Ground state of 13 particles with the Riesz repulsion 1/r² on an open cylinder

13 identical classical particles lie on the cylinder ρ = 1, 0 ≤ z ≤ 4 (ρ is the distance from the z axis). Each of the 78 pairs adds v = 1/r², with r the straight-line distance. Enclose the lowest energy E₀ over all configurations.

Bounds are rounded outwards (lower ones down, upper ones up) after allowing for numerical error, which can move even a round value. Gaps come from the printed bounds, and shares of the gap are rounded so that they add up.

The tangent in r² at r = 3.29 gives v ≥ 0.18477 − 0.0085353r² (rounded outwards). All points lie in a ball of squared radius 5, so Σ_pairs r² ≤ 845, and E₀ ≥ 7.1. A regular 13-gon at ρ = 1 has the distances 0.479, 0.929, 1.326, 1.646, 1.87, 1.985. Unrounded, they give v = 4.365, 1.158, 0.5685, 0.3691, 0.2860, 0.2537, so E₀ ≤ 91.1.

The best of 600 numerical descents (point group C2), with its particles grouped by place on the meridian, and with distances and energies from the unrounded positions:
particles | ρ | z | azimuths φ (°) | nearest r | Σv within
4 | 1 | 0 | 0 85 170 262 | 1.35 to 1.44 | 2.51814
2 | 1 | 1.32 to 1.49 | 198 318 | 1.49 to 1.5 | 0.32740
1 | 1 | 2 | 109 | 1.486 | 0
2 | 1 | 2.51 to 2.68 | 20 260 | 1.49 to 1.5 | 0.32740
4 | 1 | 4 | 48 134 218 316 | 1.35 to 1.44 | 2.51814
Pairs between rows add 2.28541 (1 with 2), 0.71633 (1 with 3), 0.94041 (1 with 4), 0.89458 (1 with 5), 0.69050 (2 with 3), 1.35614 (2 with 4), 0.94041 (2 with 5), 0.69050 (3 with 4), 0.71633 (3 with 5), 2.28541 (4 with 5). The total, verified and rounded up, gives E₀ ≤ 17.208.

Let K(x, x′) = Σ_m K_m(s, s′) cos m(φ − φ′), s being the place on the meridian. If each K_m is a positive semidefinite form in a few functions of s, then Σ_ij K, with i = j included, is a sum of squares. Subtracting it and sharing the one-body terms among the pairs gives E₀ ≥ 78 min [v − 2K(x, x′) + W(x) + W(x′)] with W = −K(x, x)/12. With functions adapted to the trial configuration above, a semidefinite program picks K at sampled positions, and the minimum is then bounded rigorously on small cells that cover all positions. Its dual, the relaxed optimum, is a pair distribution that no configuration need have. The table gives its (uncertified) particle count and mean z in zones cut midway between the rows above. Gaps are relative to 13a|v′(a)| = 12.5, with a = 1.44 the median nearest distance.
functions for m = 0, 1, … | relaxed optimum | lower bound | gap | seconds
4 2 | 5.12 at ≈0, 0.05 at 1.45, 2.66 at 2, 0.05 at 2.54, 5.12 at 4 | 13.44 | 30% | 6.3
5 4 2 | 4.85 at ≈0, 0.52 at 1.54, 2.27 at 2, 0.51 at 2.48, 4.85 at 4 | 15.73 | 12% | 5.8
7 5 5 3 | 4.38 at ≈0, 1.89 at 1.57, 0.45 at 2, 1.9 at 2.43, 4.38 at 4 | 16.986 | 1.8% | 6.9
9 8 7 6 5 2 | 4.19 at ≈0, 2.3 at 1.51, 0.01 at 2, 2.31 at 2.49, 4.19 at 4 | 17.089 | 0.95% | 6.6
12 11 10 9 8 7 6 4 | 4.17 at ≈0, 2.33 at 1.5, 0.01 at 2.01, 2.32 at 2.5, 4.17 at 4 | 17.108 | 0.80% | 12

A harmonic costs nothing on a thin ring where its own sum vanishes. On the trial's first row of 4, the unrounded angles give Σ_ij cos m(φ − φ′) = 0.03, 0.02, 0.25, 15.02, 0.75, 0.17, 1.17 for m = 1 to 7. Of the best kernel's gap of 0.100 (with shares from unrounded values), 47% is the trial's Σ_ij K, led by m = 1 (22%), m = 0 (12%) and m = 2 (4%). Passing from sampled positions to whole cells loses 4%, and the rest is pairs above the minimum.

The number n of particles with 1.75 < z < 2.25 is 1 in the trial and 0.01 in the best kernel's relaxed optimum. Once n is fixed, pairs with two, one or no particles there can have separate minima. For n = 1 a new kernel gives 12 × 0.22021 + 66 × 0.219325 ≥ 17.117. One more kernel is made for n = 0 and one for n = 2 to 13 together (47 s in all), and each n takes the best bound from any kernel, the earlier ones included:
n | E, at least
0 | 17.109
1 | 17.117
2 | 17.129
3 | 17.145
4 | 17.161
5 | 17.175
6 | 17.189
7 | 17.202
8 to 13 | 17.215
Bounds above 17.208 rule out all but n = 0 to 7 for a ground state. In all, 17.109 ≤ E₀ ≤ 17.208, a gap of 0.79% against the tangent's 81%.